²²Na in the p1/2–s1/2–d5/2 shell model with a contact force, spin 0

²²Na is modelled as five protons and five neutrons outside an inert ¹²C core, in the finite basis of the orbits 0p1/2, 1s1/2 and 0d5/2 at ε = 0, 3.1 and 3.9 MeV. They interact only through the contact force −C b³ δ(r₁ − r₂), for oscillator orbitals of length b, with C = 80 MeV for pairs of isospin 0 and 60 MeV for isospin 1. Bound E, the lowest of the 328 levels with spin I = 0 and either parity.

Bounds are rounded outwards (lower ones down, upper ones up). Gaps come from the printed numbers, and each set of other percentages is rounded to sum to 100%, counting any unlisted rest.

Diagonal elements of the interaction V, in MeV:
p1/2–p1/2, J = 0, 1: −1.59, −2.12
p1/2–s1/2, J = 0, 1: −2.33, −1.55 (T = 0) and 0, −0.58 (T = 1)
p1/2–d5/2, J = 2, 3: −2.96, −1.69 (T = 0) and 0, −0.95 (T = 1)
s1/2–s1/2, J = 0, 1: −2.44, −3.25
s1/2–d5/2, J = 2, 3: −0.63, −1.59 (T = 0) and −0.71, 0 (T = 1)
d5/2–d5/2, J = 0…5: −3.00, −2.17, −0.69, −1.22, −0.29, −1.90
Between J = 0 pairs in p1/2, s1/2, d5/2, V ≈ [−1.59, −0.87, −1.92; −0.87, −2.44, −1.03; −1.92, −1.03, −3.00].

Average over all determinants of protons (p1/2)² (s1/2)² (d5/2)¹, neutrons (p1/2)² (s1/2)² (d5/2)¹. Pair counts times means of the unrounded V, isospin 0 then 1, are 3·(−2.1165) + 3·(−1.5873) for p1/2–p1/2, 4·(−1.7461) + 12·(−0.4365) for p1/2–s1/2, 2·(−2.2223) + 6·(−0.5556) for p1/2–d5/2, 3·(−3.2540) + 3·(−2.4405) for s1/2–s1/2, 2·(−1.1905) + 6·(−0.2976) for s1/2–d5/2 and (7/12)·(−1.7143) + (5/12)·(−0.6000) for d5/2–d5/2. With Σε = 20.2, this centroid, taken without regard to spin, is −33.41.

H is the sum over 45 pairs of V + (ε₁ + ε₂)/9, whose lowest eigenvalues, with their (J, T), are at least −4.475 (0⁺, 1), −3.725 (1⁺, 0), −2.530 (2⁻, 0), −2.006 (1⁺, 0) and −1.984 (0⁻, 0). So E ≥ 45·(−4.475) ≥ −201.38. By Yang's bound one pair state holds at most 10·12/(2·20) = 3 pairs, so filling the multiplets gives E ≥ 9·(−4.475) + 9·(−3.725) + 15·(−2.530) + 9·(−2.006) + 3·(−1.984) ≥ −135.76.

Minimizing ⟨H⟩ over two-body density matrices that obey necessary conditions gives a lower bound. Coupled to good angular momentum, the matrix has 30 entries, with ⟨I²⟩ = 0. D, Q and G require ⟨O†O⟩ ≥ 0 for O = aa, a†a† and a†a, and T1 and T2 require ⟨O†O + OO†⟩ ≥ 0 for a†a†a† and a†a†a, in blocks labelled by the rank, parity and isospin of O. Where a row's optimum clearly violates a block not yet imposed, one is named.
conditions | blocks, largest size | E ≥ | gap | violated eigenvalue | time
D | 16, 3 | −155.50 | 2779% | G(1⁺, 0): −6.9 | 20 ms
DQ | 32, 3 | −149.10 | 2629% | G(0⁻, 0): −4.0 | 30 ms
DG | 36, 3 | −45.33 | 181% | Q(1⁺, 0): −0.15 | 40 ms
DQG | 52, 3 | −44.35 | 158% | T2(3/2⁺, 1/2): −0.18 | 50 ms
+T1 | 75, 8 | −43.54 | 139% | T2(7/2⁺, 1/2): −0.094 | 90 ms
+T2 | 102, 24 | −40.51 | 67% | – | 0.2 s
From above, diagonalization in the better parity sector (3,848 states, 0.3 s) gives −37.65. So −40.51 ≤ E ≤ −37.65 MeV, with the lower bound from the +T2 row, whose own certificate isn't printed. Gaps to that upper bound are shares of 4.24 MeV, the trial state's gain below the centroid.

In the trial state, the DQG certificate's squares make up its gap of 6.70 MeV (G 83%, D 11%, Q 6%). Of its 20 G blocks, these matter most. Listed, from unrounded values, are the lowest eigenvalue at the DQ optimum, the MeV lost if the block is dropped, its squares' value in the trial state, and the main transitions in its leading square (where that is well determined).
block | eigenvalue | loss | value | transitions
(0⁺, 1) | −1.29 | 19 | 2.24 | 53% d5/2→d5/2, 35% p1/2→p1/2, 12% s1/2→s1/2
(1⁺, 1) | −1.94 | 3.7 | 1.25 | 53% s1/2→s1/2, 28% d5/2→d5/2, 19% p1/2→p1/2
(3⁺, 0) | −2.52 | 2.2 | 0.13 | 89% d5/2→d5/2, 10% d5/2→s1/2
(2⁺, 0) | −2.52 | 1.4 | 0.34 | 77% d5/2→s1/2, 21% s1/2→d5/2
(3⁻, 0) | −2.52 | 1.2 | 0.53 | 81% d5/2→p1/2, 19% p1/2→d5/2
(1⁺, 0) | −4.00 | 1.1 | 0.07 | –
(1⁻, 0) | −4.00 | 0.50 | 0.08 | 85% s1/2→p1/2, 15% p1/2→s1/2
(3⁺, 1) | −0.51 | 0.30 | 0.66 | 45% d5/2→s1/2, 45% d5/2→d5/2, 10% s1/2→d5/2

The orbits' occupations (uncertified), and the number of pairs in the fullest J = 0 isotriplet:
optimum | p1/2 | s1/2 | d5/2 | pairs
DQ | 2.00 | 2.00 | 6.00 | 30.20
DQG | 3.46 | 2.84 | 3.70 | 3.34
+T1 | 3.60 | 2.92 | 3.48 | 3.46
+T2 | 3.71 | 3.37 | 2.92 | 3.14
diagonalization | 3.76 | 3.61 | 2.63 | 3.07

The lowest level of each of these spins, with the same H, has these two lower bounds and upper bound:
I | DQG | +T2 | E ≤
0 | −44.35 | −40.51 | −37.65
1 | −44.23 | −41.04 | −36.55
2 | −43.96 | −40.63 | −35.00
3 | −43.55 | −39.98 | −35.36
4 | −42.96 | −39.06 | −34.31
5 | −42.18 | −37.84 | −35.95
6 | −41.18 | −36.24 | −31.15
These figures can't order I = 1, 2, 3, 4 or 5 against I = 0. Above the I = 0 level, I = 6 lies at 1.41 to 9.36 MeV.